Seven quantum particles joined as a network of 12 bonds: bounds from springs

Seven distinguishable particles of mass 1 move in the three-dimensional continuum at zero total momentum. They are bonded along 12, 14, 16, 23, 25, 27, 34, 35, 45, 46, 56, 67, and H = Σpᵢ²/2mᵢ + Σ_bonds v(r), with ħ = 1. Bound the ground-state energy E for v = −1/r and v = r.

Bounds are rounded outwards (lower ones down, upper ones up), and the constants in their formulas in the safe direction. Percentages come from the printed numbers.

If the kinetic energy is at least Σap², with each p conjugate to its bond, then E is at least the sum of the lowest levels e(a) of ap² + v. The naive split divides each particle's 1/2m equally among its bonds. Any springs kr²/2 on the bonds give a split that wastes nothing: if their ground state has ⟨r²⟩ = (3/2)D on a bond, then a = kD²/2 and p = Σₗ⟨rₗ·r⟩pₗ/⟨r²⟩ (optimized Hall–Post). In the tables D, a and e are rounded down in turn, and sums count each bond of a row. For k = 1 the normal modes' z = ω² solve (z² − 8z + 14)(z⁴ − 16z³ + 91z² − 216z + 177) = 0, and are 1.81, 2.59, 3.54, 4.46, 5.41, 6.19, so Σω = ΣD ≈ 11.76.
bonds | naive a | D | a
12 | 1/6 + 1/8 = 7/24 | 1.001034 | 0.501034
14 | 1/6 + 1/8 = 7/24 | 0.978251 | 0.478487
16 | 1/6 + 1/8 = 7/24 | 0.976428 | 0.476705
23 | 1/8 + 1/6 = 7/24 | 0.986182 | 0.486277
25 | 1/8 + 1/8 = 1/4 | 0.929834 | 0.432295
27 | 1/8 + 1/4 = 3/8 | 1.090274 | 0.594348
34 | 1/6 + 1/8 = 7/24 | 0.981897 | 0.482060
35 | 1/6 + 1/8 = 7/24 | 0.958862 | 0.459708
45 | 1/8 + 1/8 = 1/4 | 0.910840 | 0.414814
46 | 1/8 + 1/8 = 1/4 | 0.920847 | 0.423979
56 | 1/8 + 1/8 = 1/4 | 0.936732 | 0.438733
67 | 1/8 + 1/4 = 3/8 | 1.090669 | 0.594779

For v = −1/r, scaling gives e(a) = −0.25/a. The best springs obey k ∝ 1/D^(3/2), solved by iteration (0.07 s) and rounded.
bond | naive e | e at k = 1 | tuned k | D | a | e
12 | −0.8572 | −0.4990 | 0.75 | 1.1410 | 0.4882 | −0.5121
14 | −0.8572 | −0.5225 | 0.83 | 1.0673 | 0.4727 | −0.5289
16 | −0.8572 | −0.5245 | 0.81 | 1.0852 | 0.4769 | −0.5243
23 | −0.8572 | −0.5142 | 0.8 | 1.0952 | 0.4797 | −0.5212
25 | −1.0000 | −0.5784 | 0.9 | 1.0103 | 0.4593 | −0.5444
27 | −0.6667 | −0.4207 | 0.54 | 1.4180 | 0.5428 | −0.4606
34 | −0.8572 | −0.5187 | 0.84 | 1.0585 | 0.4705 | −0.5314
35 | −0.8572 | −0.5439 | 0.89 | 1.0219 | 0.4647 | −0.5380
45 | −1.0000 | −0.6027 | 1 | 0.9433 | 0.4449 | −0.5620
46 | −1.0000 | −0.5897 | 0.95 | 0.9775 | 0.4538 | −0.5510
56 | −1.0000 | −0.5699 | 0.92 | 0.9971 | 0.4573 | −0.5467
67 | −0.6667 | −0.4204 | 0.55 | 1.4077 | 0.5449 | −0.4588
Summing over bonds gives E ≥ −10.4766 (naive), −6.3046 (k = 1) and −6.2794 (tuned k). Parabolas α + 0.125 kr²/2 that touch v lie above it, so envelope theory gives Σα + (3/2)Σω ≤ −8.3767 + 15.8017 × √0.125, and E ≤ −2.7899. A Gaussian with variances sD has ⟨H⟩ ≤ 3.9505/s − 9.1760/√s, so E ≤ −5.3283 at s = 0.741. Write it as exp(−ρ²/4s). Any function of this hyperradius ρ sees at most −0.87789∇² − 37.281/ρ in 18 dimensions, the operator that reproduces those terms, so E ≤ −5.4781.
Thus −6.2794 ≤ E ≤ −5.4781. Relative to the best upper bound, the three splits fall short by 91%, 15% and 15%, and the envelope misses by 49%. Tuning the springs closes 3% of the gap left at k = 1.

For v = r, scaling gives e(a) ≥ 2.3381 a^(1/3). The best springs obey k ∝ 1/√D, solved by iteration (0.06 s) and rounded.
bond | naive e | e at k = 1 | tuned k | D | a | e
12 | 1.550 | 1.85702 | 0.95 | 1.025756 | 0.499783 | 1.85548
14 | 1.550 | 1.82874 | 0.96 | 0.996007 | 0.476174 | 1.82579
16 | 1.550 | 1.82647 | 0.96 | 0.996930 | 0.477057 | 1.82692
23 | 1.550 | 1.83861 | 0.95 | 1.008528 | 0.483136 | 1.83464
25 | 1.472 | 1.76789 | 0.99 | 0.943311 | 0.440468 | 1.77896
27 | 1.686 | 1.96581 | 0.9 | 1.141097 | 0.585946 | 1.95651
34 | 1.550 | 1.83328 | 0.96 | 0.999190 | 0.479222 | 1.82968
35 | 1.550 | 1.80450 | 0.97 | 0.973203 | 0.459355 | 1.80403
45 | 1.472 | 1.74373 | 1 | 0.917893 | 0.421263 | 1.75272
46 | 1.472 | 1.75648 | 0.99 | 0.932481 | 0.430412 | 1.76532
56 | 1.472 | 1.77662 | 0.98 | 0.948930 | 0.441229 | 1.77999
67 | 1.686 | 1.96629 | 0.9 | 1.140758 | 0.585597 | 1.95612
Summing over bonds gives E ≥ 18.560 (naive), 21.96544 (k = 1) and 21.96616 (tuned k). Parabolas α + 0.807 kr²/2 that touch v lie above it, so envelope theory gives Σα + (3/2)Σω ≤ 7.760 + 17.262 × √0.807, and E ≤ 23.268. A Gaussian with variances sD has ⟨H⟩ ≤ 4.31534/s + 19.1573 √s, so E ≤ 22.030 at s = 0.588. Functions of its hyperradius see at most −0.958965∇² + 4.57854 ρ in 18 dimensions, so E ≤ 22.016.
Thus 21.96616 ≤ E ≤ 22.016. Relative to the best upper bound, the three splits fall short by 16%, 0.23% and 0.23%, and the envelope misses by 5.7%. Tuning the springs closes 1% of the gap left at k = 1.